Handy–Bessis bounds for the potential −2/r + 0.25r (two dimensions, ℓ = 1)

A particle in two dimensions has H = ½p² + V(r), with V = −2/r + 0.25r and ħ = m = 1. Its angular momentum is ℓ = 1. Bound the lowest level of this sector, E₀.

Bounds, including derived ones, are rounded outwards (lower ones down, upper ones up). Widths and widening factors come from the printed numbers.

The reduced radial function u obeys −0.5u″ + Uu = Eu, with U = 0.375r⁻² − 2r⁻¹ + 0.25r, and vanishes at the origin like r^(3/2). The lowest state has no node, so μₜ = ∫rᵗ Gu dr, with G = r^(3/2), are the moments of a positive measure. For a test function Gh, (H − E)Gh = GR with
  R = −0.5h″ − 1.5r⁻¹h′ + (0.25r − 2r⁻¹ − E)h.
At E = E₀, ∫GRu dr = 0. Taking h = rᵗ gives
  0.25μₜ₊₁ − Eμₜ − 2μₜ₋₁ − 0.5t(t + 2)μₜ₋₂ = 0
With μ₀ = 1, in terms of E and μ₁,
  μ₋₁ = −0.5E + 0.125μ₁
  μ₂ = 8 − 3E + 0.75μ₁ + 4Eμ₁
  μ₃ = 16 + 32E − 12E² + 8μ₁ + 3Eμ₁ + 16E²μ₁
  μ₄ = 64 + 40E + 128E² − 48E³ + 36μ₁ + 64Eμ₁ + 12E²μ₁ + 64E³μ₁
  μ₅ = 512 + 368E + 64E² + 512E³ − 192E⁴ + 100μ₁ + 360Eμ₁ + 384E²μ₁ + 48E³μ₁ + 256E⁴μ₁

Their Hankel matrix must be positive, also when weighted by r⁻¹. For instance,
  μ₂ − μ₁² = 8 − 3E + 0.75μ₁ + 4Eμ₁ − μ₁² ≥ 0
  μ₁μ₃ − μ₂² = (−1024 + 768E − 144E² + 64μ₁ − 440Eμ₁ + 192E²μ₁ + 119μ₁² − 48Eμ₁²)/16 ≥ 0
Where that fails, some h has R > 0, which the integral above forbids at E₀. At E = −0.6,
  h = r⁷ + 5000r⁶ − 104000r⁵ + 920000r⁴ − 4480000r³ + 12920000r² − 21260000r + 15860000
  h′ = 7r⁶ + 30000r⁵ − 520000r⁴ + 3680000r³ − 13440000r² + 25840000r − 21260000
  h″ = 42r⁵ + 150000r⁴ − 2080000r³ + 11040000r² − 26880000r + 25840000
  R = 0.25r⁸ + 1250.6r⁷ − 23002r⁶ + 157568.5r⁵ − 480000r⁴ + 522000r³ + 357000r² − 1031000r + 356000 + 170000r⁻¹
R is positive for r > 0, with minimum 3800 at r ≈ 2.96. As h > 0 too, the local energy E + R/h exceeds E, and E₀ > −0.6 (Barta).
At E = −0.4,
  h = r⁵ − 20r⁴ + 160r³ − 640r² + 1300r − 1076
  h′ = 5r⁴ − 80r³ + 480r² − 1280r + 1300
  h″ = 20r³ − 240r² + 960r − 1280
  R = 0.25r⁶ − 4.6r⁵ + 30r⁴ − 73.5r³ − 11r² + 331r − 470.4 + 202r⁻¹
R is positive for r > 0, with minimum 0.88 at r ≈ 3.01. Here h changes sign at r ≈ 2.75. Kept only where h < 0, so that hR < 0, the test function is a trial state of energy below E, so E₀ < −0.4.
The table has the best bounds found as more moments are used, each with an exactly checked h. Diagonalization guides the search for E. The interval's width is relative to the first excitation energy in this sector, E₁ − E₀ ≈ 1.06.

moments up to | matrix size | E₀ | width | seconds
r² | 2 | none | — | 0.02
r⁴ | 3 | [−4.16, 0.04] | 4.0 | 0.04
r⁶ | 4 | [−1.11, −0.46] | 0.61 | 0.03
r⁸ | 5 | [−0.588, −0.5432] | 0.042 | 0.04
r¹⁰ | 6 | [−0.5484, −0.5452] | 0.0030 | 0.05
r¹² | 7 | [−0.54761, −0.5468] | 7.6×10⁻⁴ | 0.05
r¹⁴ | 8 | [−0.5474773, −0.547442] | 3.3×10⁻⁵ | 0.06
r¹⁶ | 9 | [−0.5474773, −0.5474715] | 5.5×10⁻⁶ | 0.07
r²⁰ | 11 | [−0.54747307, −0.54747303] | 3.8×10⁻⁸ | 0.1

With moments up to r⁸: leaving out the matrix weighted by r⁻¹ widens the interval to [−0.69, −0.5432], by a factor of 3.3. Any positive factor may multiply both the measure and the test function, which changes the recursion. With moments up to r⁸, and factors scaled to the diagonalized state's size:

factor | E₀ | width
exp(−0.6r) | [−0.54759, −0.5458] | 0.0017
exp(−1.6r) | [−0.547486, −0.547451] | 3.3×10⁻⁵
exp(−4r) | [−2.19, −0.523] | 1.6

With the factor exp(−1.6r),
  R = −0.5h″ + (1.6 − 1.5r⁻¹)h′ + (0.25r − 1.28 + 0.4r⁻¹ − E)h
  0.25μₜ₊₁ − [1.28 + E]μₜ + 0.4(4t + 1)μₜ₋₁ − 0.5t(t + 2)μₜ₋₂ = 0
At E = −0.5478,
  h = r⁵ + 300r⁴ − 1800r³ − 4200r² + 23900r + 90220
  h′ = 5r⁴ + 1200r³ − 5400r² − 8400r + 23900
  h″ = 20r³ + 3600r² − 10800r − 8400
  R = 0.25r⁶ + 74.2678r⁵ − 661.26r⁴ + 2290.46r³ − 3909.76r² + 3435.42r − 1459.084 + 238r⁻¹
R is positive for r > 0, with minimum 3.0 at r ≈ 1.32. Also h > 0, so E₀ > −0.5478.
At E = −0.541,
  h = r³ + 40r² − 143r − 470
  h′ = 3r² + 80r − 143
  h″ = 6r + 80
  R = 0.25r⁴ + 9.261r³ − 60.11r² + 124.677r − 98.67 + 26.5r⁻¹
R is positive for r > 0, with minimum 0.24 at r ≈ 0.695. Here h changes sign at r ≈ 5.18, so E₀ < −0.541.

moments up to | E₀ with this factor | width | seconds
r² | ≥ −0.62 | — | 0.02
r⁴ | [−0.567, −0.5430] | 0.023 | 0.03
r⁶ | [−0.54767, −0.5468] | 8.2×10⁻⁴ | 0.04
r⁸ | [−0.547486, −0.547451] | 3.3×10⁻⁵ | 0.04
r¹⁰ | [−0.5474749, −0.54747291] | 1.9×10⁻⁶ | 0.05
r¹² | [−0.54747306, −0.54747296] | 9.4×10⁻⁸ | 0.06

Together, these bounds put E₀ in [−0.54747306, −0.54747303]. E₀ is concave in the coefficient of r in V, with slope ⟨r⟩. The same method gives E₀ ≥ −0.5987091 at 0.21 and E₀ ≥ −0.49718 at 0.29. The chords to E₀ ≤ −0.54747303 at 0.25 put ⟨r⟩ in [1.257, 1.281], and diagonalization gives 1.269.

Perturbation theory about the Coulomb potential −2.4/r, whose lowest state is r^(3/2) exp(−1.6r), multiplies that state by 1 + h₁ + h₂ + …, with
  h₁ = (256r − 75r²)/960
  h₂ = (3361429r² − 2157600r³ + 360000r⁴)/117964800
Its partial sums, of the terms as rounded, compare with the best bounds on E₀ as follows.

order | energy term | sum | (sum − nearer bound)/(E₁ − E₀)
0 and 1 | −649/1200 ≈ −0.5408333 | −0.5408333 | 0.0063
2 | ≈ −0.0073141 | −0.5481474 | −6.4×10⁻⁴
3 | ≈ 0.0007895 | −0.5473579 | 1.1×10⁻⁴
4 | ≈ −0.0001628 | −0.5475207 | −4.5×10⁻⁵
5 | ≈ 0.0000791 | −0.5474416 | 3.0×10⁻⁵
6 | ≈ −0.0000561 | −0.5474977 | −2.3×10⁻⁵

Let E* be the lowest level for ℓ = 2. With test functions r^(5/2) exp(−1.6r) h,
  R = −0.5h″ + (1.6 − 2.5r⁻¹)h′ + (0.25r − 1.28 + 2r⁻¹ − E)h
  0.25μₜ₊₁ − [1.28 + E]μₜ + 0.4(4t + 5)μₜ₋₁ − 0.5t(t + 4)μₜ₋₂ = 0
  μ₋₁ = 0.64 + 0.5E − 0.125μ₁
  μ₂ = −8 + 5E + 3.87μ₁ + 4Eμ₁
  μ₃ = (−10600 − 4000E + 12500E² − 616μ₁ + 22475Eμ₁ + 10000E²μ₁)/625
At E = 0.3,
  h = r³ + 500r² + 2000r + 2600
  h′ = 3r² + 1000r + 2000
  h″ = 6r + 1000
  R = 0.25r⁴ + 123.42r³ − 283.2r² + 79.5r + 92 + 200r⁻¹
R is positive for r > 0, with minimum 120 at r ≈ 1.53. Also h > 0, so E* > 0.3.
At E = 0.38,
  h = r³ − 5.3r² − 12r − 14
  h′ = 3r² − 10.6r − 12
  h″ = 6r − 10.6
  R = 0.25r⁴ − 2.985r³ + 12.598r² − 21.64r + 11.84 + 2r⁻¹
R is positive for r > 0, with minimum 0.031 at r ≈ 1.83. Here h changes sign at r ≈ 7.23, so E* < 0.38.
Moments up to r¹² put E* in [0.3680839, 0.36808516], and E* − E₀ in [0.91555693, 0.91555822].